The ground-state spin of Fe₁₂ as a polyhedron of 4 triangles, 2 quadrilaterals and 4 pentagons

All 12 sites are Fe³⁺ (s = 5/2). H = Σ J Sᵢ·Sⱼ over 20 bonds (model values, cm⁻¹):
J = 50 on the path 1–2–…–12, 1–7, 1–8, 2–5, 3–9, 4–11, 6–12, 7–12, 8–10, 10–12
Without diagonalizing, which total spin from 0 to 30 has the least energy E(S)? M is the total Sᶻ.

Bounds are rounded outwards (lower ones down, upper ones up). Differences and the percentage come from the printed bounds.

Lieb–Mattis fails on the loop 1–7–8–1, with its 3 antiferromagnetic bonds. A best collinear state turns 2, 4, 6, 7, 9, 10 down and frustrates 1–8, 6–7, 9–10, 11–12, for an energy −6250 + 2×1250 = −3750 and |M| = 0.

S(A) sums the spins on the sites A, and a ⊗ b → c gives the sizes of two spins and of their sum. In a coupled state Sᵢ acts as gᵢS(A) (projection theorem), with g = 1 at first. Joining A to B adds the energy K times the product S(A)·S(B), where K = Σ J gᵢgⱼ over the bonds between them:
  Align S(2,8) to 5: g = 1/2.
  Align S(3,10) to 5: g = 1/2.
  Align S(4,12) to 5: g = 1/2.
  Align S(5,7) to 5: g = 1/2.
  S(4,12) with S₁₁, 5 ⊗ 5/2 → 5/2: product (8.75 − 30 − 8.75)/2 = −15, K = 2×50×(1/2) = 50, energy −750; g scales by (30 − 15)/8.75 = 12/7 and −5/7.
  S(3,10) with S₉, 5 ⊗ 5/2 → 5/2: product (8.75 − 30 − 8.75)/2 = −15, K = 2×50×(1/2) = 50, energy −750; g scales by (30 − 15)/8.75 = 12/7 and −5/7.
  S₁ with S(2,8), 5/2 ⊗ 5 → 5/2: product (8.75 − 8.75 − 30)/2 = −15, K = 2×50×(1/2) = 50, energy −750; g scales by (8.75 − 15)/8.75 = −5/7 and 12/7.
  S(1,2,8) with S(4,11,12), 5/2 ⊗ 5/2 → 5: product (30 − 8.75 − 8.75)/2 = 6.25, K = 0, energy 0; g scales by 1/2 and 1/2.
  S(5,7) with S₆, 5 ⊗ 5/2 → 5/2: product (8.75 − 30 − 8.75)/2 = −15, K = 2×50×(1/2) = 50, energy −750; g scales by (30 − 15)/8.75 = 12/7 and −5/7.
  S(3,9,10) with S(5,6,7), 5/2 ⊗ 5/2 → 5: product (30 − 8.75 − 8.75)/2 = 6.25, K = 0, energy 0; g scales by 1/2 and 1/2.
  S(1,2,4,8,11,12) with S(3,5,6,7,9,10), 5 ⊗ 5 → 0: product (0 − 30 − 30)/2 = −30, K = 4×50×(−5/14)×(3/7) + 8×50×(3/7)×(3/7) = 300/7, energy −9000/7.
So min E ≤ −4×750 − 9000/7 = −30000/7, with S = 0. A matrix-product state certifies E(0) ≤ −4466.8. Any sector with a lower bound above that is out.

Split H − 250M into solvable pieces, whose minima add up to a lower bound. M′ is a piece's own M:
  50 S₁·S₂ − 125M′ is least at 5/2 ⊗ 5/2 → 2: 50×(−5.75) − 125×2 = −537.5; likewise S₃·S₉, S₄·S₁₁ and S₅·S₆
  25 S(1,7,8)² − 125M′ is least at spin 3/2: 25×3.75 − 125×(3/2) = −93.75; likewise S(6,7,12)², S(8,9,10)² and S(10,11,12)²
  50 S(2,4)·S(3,5) − 125M′ is least at 5 ⊗ 5 → 2: 50×(−27) − 125×2 = −1600
The pieces' fields total 2×125 = 250 on every site. Subtract the squares' s(s+1) terms, 2625. The sum is −4×537.5 − 4×93.75 − 1600 − 2625 = −6750, so at M = S, E(S) ≥ −6750 + 250S. That reaches −4466.8 at S ≈ 9.13, and excludes S ≥ 10.

A moment bound minimizes ⟨H⟩ requiring only ⟨O†O⟩ ≥ 0 for spin polynomials O of a given degree (at degree 3, scalars and vectors on connected sites), and that S² acts as S(S+1) in the moments used. Optimality adds two facts about a sector's lowest state: ⟨[H, Sᵢ·Sⱼ×Sₖ]⟩ = 0, and ⟨[O, [H, O]]⟩ ≥ 0 for O = Σ c Sᵢ·Sⱼ. Certified bounds on E(S) (costs are for S = 0), with a dash where one wasn't run:
S | multiplets | degree 1 (13 moments, <0.1 s) ≥ | degree 2 (330, 0.4 s) ≥ | + optimality (330, 0.6 s) ≥ | + degree 3 (1702, 8 s) ≥ | trial ≤
0 | 1,949,156 | −5335.9 | −4593.4 | −4573.1 | −4514.2 | −4466.8
1 | 5,696,691 | −5323.4 | −4582.2 | −4562.4 | −4506.2 | −4449.3
2 | 9,010,561 | −5298.4 | −4554.3 | −4534.3 | −4480.9 | −4426.5
3 | 1.2×10⁷ | −5260.9 | −4508.5 | −4487.9 | −4437.4 | –
4 | 1.3×10⁷ | −5210.8 | −4443.6 | – | – | –
5 | 1.4×10⁷ | −5140.6 | −4357.6 | – | – | –
6 | 1.5×10⁷ | −5045.8 | −4248.8 | – | – | –
7 | 1.4×10⁷ | −4926.1 | −4116.0 | – | – | –
8 | 1.3×10⁷ | −4781.3 | −3958.2 | – | – | –
9 | 1.1×10⁷ | −4611.3 | −3774.5 | – | – | –
The spins not listed are already excluded.

Degree 1 removes none; degree 2 removes S = 4 to 9; optimality removes none; degree 3 removes S = 3. E(0) is enclosed to 47.4 cm⁻¹ (1.1% of 4466.8). The bounds don't decide among S = 0, 1 and 2. The trial energy for S = 1 is 17.5 cm⁻¹ above that for 0, and E(1) is enclosed to 56.9.

Uncertified, symmetrized ⟨Sᵢ·Sⱼ⟩ at S = 0 in the last relaxation (trial state in brackets), for one bond of each symmetry class: −6.37 (−6.41) on 1–2, −2.50 (−2.33) on 1–7, −6.24 (−6.25) on 2–3, −4.96 (−5.01) on 7–8.